Band minimum with Rashba spin–orbit coupling, in a centred rectangular lattice with plane group c2mm

A spin-½ particle in the infinite plane has H = p² + 0.3 p₁σy − 0.3 p₂σx + V, where p₁ and p₂ are the components of −i∇ along ∇x and across it (on the side of ∇y), and

V = −2.5 C₁ + C₂
C₁ = cos x cos y
C₂ = cos 2y

The coordinates are the phases bᵢ·r of the conventional cell's reciprocal basis, so ∇² = ∂x² + 1.5∂y², with energies in units of ħ²b₁²/2m. Reciprocal vectors G = (h, j) have integer entries with h + j even, and |G|² = h² + 1.5j². Bound its least energy E₁ over all Bloch vectors.

Bounds are rounded outwards (lower ones down, upper ones up), and squared distances are rounded up. Percentages come from the printed numbers.

Term by term V ≥ −(2.5×1 + 1×1) = −3.5, and subdividing the cell proves V ≥ v = −1.79. First bound E₀, the least energy of p² + V, whose eigenfunction is positive and so fully symmetric.

function | t = p² | mean square
f₁ = 1 | 0 | 1
f₂ = cos x cos y | 2.5 | 1/4
f₃ = cos 2x | 4 | 1/2
f₄ = cos 2y | 6 | 1/2
f₅ = cos 2x cos 2y | 10 | 1/4
f₆ = cos x cos 3y | 14.5 | 1/4

C₁f₁ = f₂
C₂f₁ = f₄
Vf₁ = −2.5 f₂ + f₄
C₁f₂ = (1/4) f₁ + (1/4) f₃ + (1/4) f₄ + (1/4) f₅
C₂f₂ = (1/2) f₂ + (1/2) f₆
Vf₂ = −0.625 f₁ + 0.5 f₂ − 0.625 f₃ − 0.625 f₄ − 0.625 f₅ + 0.5 f₆

Orthogonal to f₁ and f₂, p² + V ≥ t + v ≥ 4 − 1.79 = 2.21. So E = −0.522 is a lower bound if the Schur complement of p² + V − E on f₁ and f₂ is nonnegative. Each other function lowers that by at most the product of its couplings over t + v − E, which leaves [[a, b], [b, c]], with
a = 0.522 − 0.5/4.732 ≥ 0.4163
c = 0.8805 − 0.1953125/2.732 − 0.1953125/4.732 − (25/256)/8.732 − 0.0625/13.232 ≥ 0.7518
|b| = |−0.625 + 0.3125/4.732| ≤ 0.559
As a > 0 and ac ≥ b², E₀ ≥ −0.522. From above, f₁ + u f₂ has energy (−1.25 u + 0.75 u²)/(1 + 0.25 u²), and u = 0.72 gives E₀ ≤ −0.452. More functions give −0.49911 ≤ E₀ ≤ −0.49910.

Without V the least energy is min [p² − 0.3 |p|] = −0.0225, so E₁ ≥ −1.8125. Multiplying the minimizing spinor plane wave by that eigenfunction gives E₁ ≤ E₀ − 0.0225 ≤ −0.5216. Completing squares, H = (p₁ + 0.15σy)² + (p₂ − 0.15σx)² − 0.045 + V. A gauge field, even a matrix one, can't bring the kinetic energy below that of the spinor's modulus, so this diamagnetic inequality gives E₁ ≥ E₀ − 0.045 ≥ −0.5442. Or give a share s of p² to the spin terms and the rest to V, and add the two parts' least energies. These rows include the best of s = 0.1, 0.2, …, 0.9:

s | spin part ≥ | lattice part ≥ | E₁ ≥
0.2 | −0.1125 | −0.5757 | −0.6882
0.4 | −0.0563 | −0.6788 | −0.7351

V's symmetries, with the spin turned to match, and time reversal leave 1/4 of the zone, a quadrilateral with corners Γ = (0, 0), (1, 0), (1, 1/6) and (0, 5/6). Keep 82 spinor waves, and use H ≥ p² − 0.3 |p| − 1.79 on the rest, with |p| ≥ |G| − max |k|, in a Schur complement at energy 1.1, to get a lower matrix. Cut the domain into cells, and let μ be the lower matrix's least eigenvalue at k, which is at most the lowest band there. For any point c, μ − |k − c|² is concave in k, so its least value at the corners bounds the whole cell. With rounded entries, eight triangles give E₁ ≥ −0.5769:

corners | μ there | c | squared distance to c | least difference
Γ, (1/2, 0), (1/2, 1/12) | −0.5100, −0.4336, −0.4288 | (0.17, 0.02) | 0.0295, 0.1095, 0.1150 | −0.5438
Γ, (1/2, 1/12), (1/4, 1/4) | −0.5100, −0.4288, −0.4826 | (0.16, 0.06) | 0.0310, 0.1165, 0.0623 | −0.5453
Γ, (1/2, 1/2), (0, 5/12) | −0.5100, −0.2879, −0.4410 | (0.16, 0.16) | 0.0640, 0.2890, 0.1245 | −0.5769
(0, 5/12), (1/2, 1/2), (0, 5/6) | −0.4410, −0.2879, −0.1453 | (0.1, 0.43) | 0.0103, 0.1674, 0.2541 | −0.4553
(1/4, 1/4), (1/2, 1/12), (1/2, 1/2) | −0.4826, −0.4288, −0.2879 | (0.31, 0.21) | 0.0060, 0.0602, 0.1623 | −0.4890
(1/2, 0), (1, 0), (1/2, 1/12) | −0.4336, −0.0665, −0.4288 | (0.5, 0.02) | 0.0006, 0.2506, 0.0061 | −0.4349
(1/2, 1/12), (1, 0), (1, 1/6) | −0.4288, −0.0665, −0.1453 | (1/2, 1/12) | 0, 0.2605, 0.2605 | −0.4288
(1/2, 1/12), (1, 1/6), (1/2, 1/2) | −0.4288, −0.1453, −0.2879 | (0.5, 0.18) | 0.0141, 0.2503, 0.1536 | −0.4429

Ritz's value at about (0.152, 0), found by the bisection below, gives E₁ ≤ −0.528409. The slack is the distance to the best upper bound, as a share of E₀ − E₁ ≈ 0.0293. Now bisect the worst cell repeatedly, each half keeping its parent's bound if that is better. Here the corner values and distances aren't rounded.

method | E₁ ≥ | slack | time
diamagnetic | −0.5442 | 54% | –
sharing, s = 0.2 | −0.6882 | 545% | –
two triangles | −0.6933 | 563% | 13 ms
eight triangles | −0.5750 | 159% | 75 ms
30 triangles | −0.52913 | 2.5% | 0.3 s
120 triangles | −0.528412 | 0.010% | 1.3 s

So −0.528412 ≤ E₁ ≤ −0.528409. At Γ the band is at least −0.5100, so the minimum isn't there. The spin terms gain between 1.30 and 1.31 times what they do without V. At other couplings:

spin–orbit terms times | E₀ − E₁ | without V | a near-best k
0.5 | [0.0072, 0.0073] | 0.0056 | (0.08, 0)
1 | [0.0292, 0.0294] | 0.0225 | (0.15, 0)
1.5 | [0.0666, 0.0667] | 0.0506 | (0.23, 0)